Temple's bound for an excited level of H₆⁵⁺ as a triangle with spokes

Nuclei 1–3 (charge 1) are at height z = 0, 2.4 from the z axis, at azimuths 0°, 120° and 240°; nuclei 4–6 (charge 1) are at height z = 0, 5.6 from the z axis, at azimuths 0°, 120° and 240°. They are held fixed. An electron in ℝ³, at distances r₁, …, r₆ from them, has H = −½Δ − 1/r₁ − … − 1/r₆ in atomic units. We enclose the lowest level E that transforms like z under D₃h, about the centroid, from a trial function's mean ⟨H⟩ and variance σ².

Bounds are rounded outwards (lower ones down, upper ones up), and gaps come from the printed numbers. Each basis's ⟨H⟩ and Eckart's numerator are rounded up, and ρ and Eckart's denominator down.

The point group D₃h makes the sites within {1–3} and {4–6} equivalent. The distances, which the sums use unrounded, are
site | to 1 | to 2 | to 3 | to 4 | to 5 | to 6 | others' charge/distance, summed
1 | 0 | 4.16 | 4.16 | 3.2 | 7.11 | 7.11 | 1.07
4 | 3.2 | 7.11 | 7.11 | 0 | 9.70 | 9.70 | 0.800

All trial functions below have E's symmetry. If ρ is at most the next level of that symmetry, then ⟨(H−E)(H−ρ)⟩ ≥ 0, so E ≥ ⟨H⟩ − σ²/(ρ − ⟨H⟩) once ⟨H⟩ < ρ. Birman–Schwinger with N Sturmian shells on each of the 6 sites and a bounded tail certifies these floors under the first three such levels:
N | lowest | second | third | time
2 | −2.36 | −2.35 | −2.01 | 30 ms
4 | −1.28 | −1.16 | −0.997 | 20 ms
6 | −1.13 | −0.885 | −0.752 | 30 ms
8 | −1.11 | −0.820 | −0.716 | 50 ms
12 | −1.11 | −0.807 | −0.707 | 0.2 s
20 | −1.103 | −0.8049 | −0.7057 | 4.8 s
So take ρ = −0.805.

Now give each site Gaussians with exponents 0.006×2.5ʲ, j = 0–16 for p, 0–7 for d and 2–5 for f, and keep their combinations of that symmetry; the interval integrals take 12 s. Temple uses the Ritz vector, and Lehmann's bound is Temple's maximized over the basis, which grows in j or in angular momentum, whichever gives the smaller σ². The split is the percentage of σ² within 0.15 of a site, from 0.15 to 1.5, and beyond 1.5 (uncertified).
basis | size | ⟨H⟩ | σ² ≤ | split | Temple | Lehmann | its gap/(−E)
p, j≤4 | 10 | −1.0913 | 0.0114 | 1/44/55 | −1.132 | −1.123 | 2.9%
pd, j≤4 | 20 | −1.1003 | 0.00647 | 1/72/27 | −1.123 | −1.120 | 1.8%
pd, j≤6 | 28 | −1.10200 | 0.00173 | 5/35/60 | −1.1079 | −1.1067 | 0.43%
pdf, j≤6 | 44 | −1.10261 | 0.000653 | 14/78/8 | −1.1049 | −1.1048 | 0.20%
pdf, j≤8 | 50 | −1.102640 | 9.18×10⁻⁵ | 34/21/45 | −1.10295 | −1.10293 | 0.026%
pdf, j≤11 | 56 | −1.102640 | 5.23×10⁻⁵ | 4/17/79 | −1.10282 | −1.10277 | 0.012%
pdf, j≤16 | 66 | −1.102640 | 5.23×10⁻⁵ | 4/17/79 | −1.10282 | −1.10277 | 0.012%
In the last row Temple's bound is 5.23×10⁻⁵/0.298 ≈ 0.00018 under ⟨H⟩, and beats the Sturmian floor −1.103.

Raising the top exponent from 1.5 to 9.2 divides σ² by 7.1 and lifts Temple's bound by 0.0020, while the unrounded ⟨H⟩ moves by 2×10⁻⁵.

Leaving out some of the 66 functions moves the two unrounded bounds as follows:
left out | ⟨H⟩ rises by | Lehmann falls by
j>8 | 2.2×10⁻⁷ | 0.00016
exponents up to 0.015 | 1.0×10⁻⁶ | 3.3×10⁻⁶
d | 0.0017 | 0.00072
f | 0.00062 | 0.0018
those on {1–3} | 0.084 | 0.033
those on {4–6} | 0.00021 | 0.00043

The second level's floor from N = 4, −1.16, is under E itself and can't serve as ρ. With ρ = −0.885 from N = 6, Temple's last gap would be 0.00024 in place of 0.00018. Lehmann's method with two levels under ρ = −0.706 gives E ≥ −1.10271. Its floor for the second level of this symmetry is no better than the Sturmian one, which, with the second Ritz value, puts that level in [−0.80490, −0.80467], which is [0.29774, 0.29804] above E. By Eckart's inequality, at most (⟨H⟩ − E)/(ρ − E) ≤ 7.0×10⁻⁵/0.297 ≤ 0.00024 of the last Ritz vector's squared norm lies outside the true state. Altogether −1.10271 ≤ E ≤ −1.10264.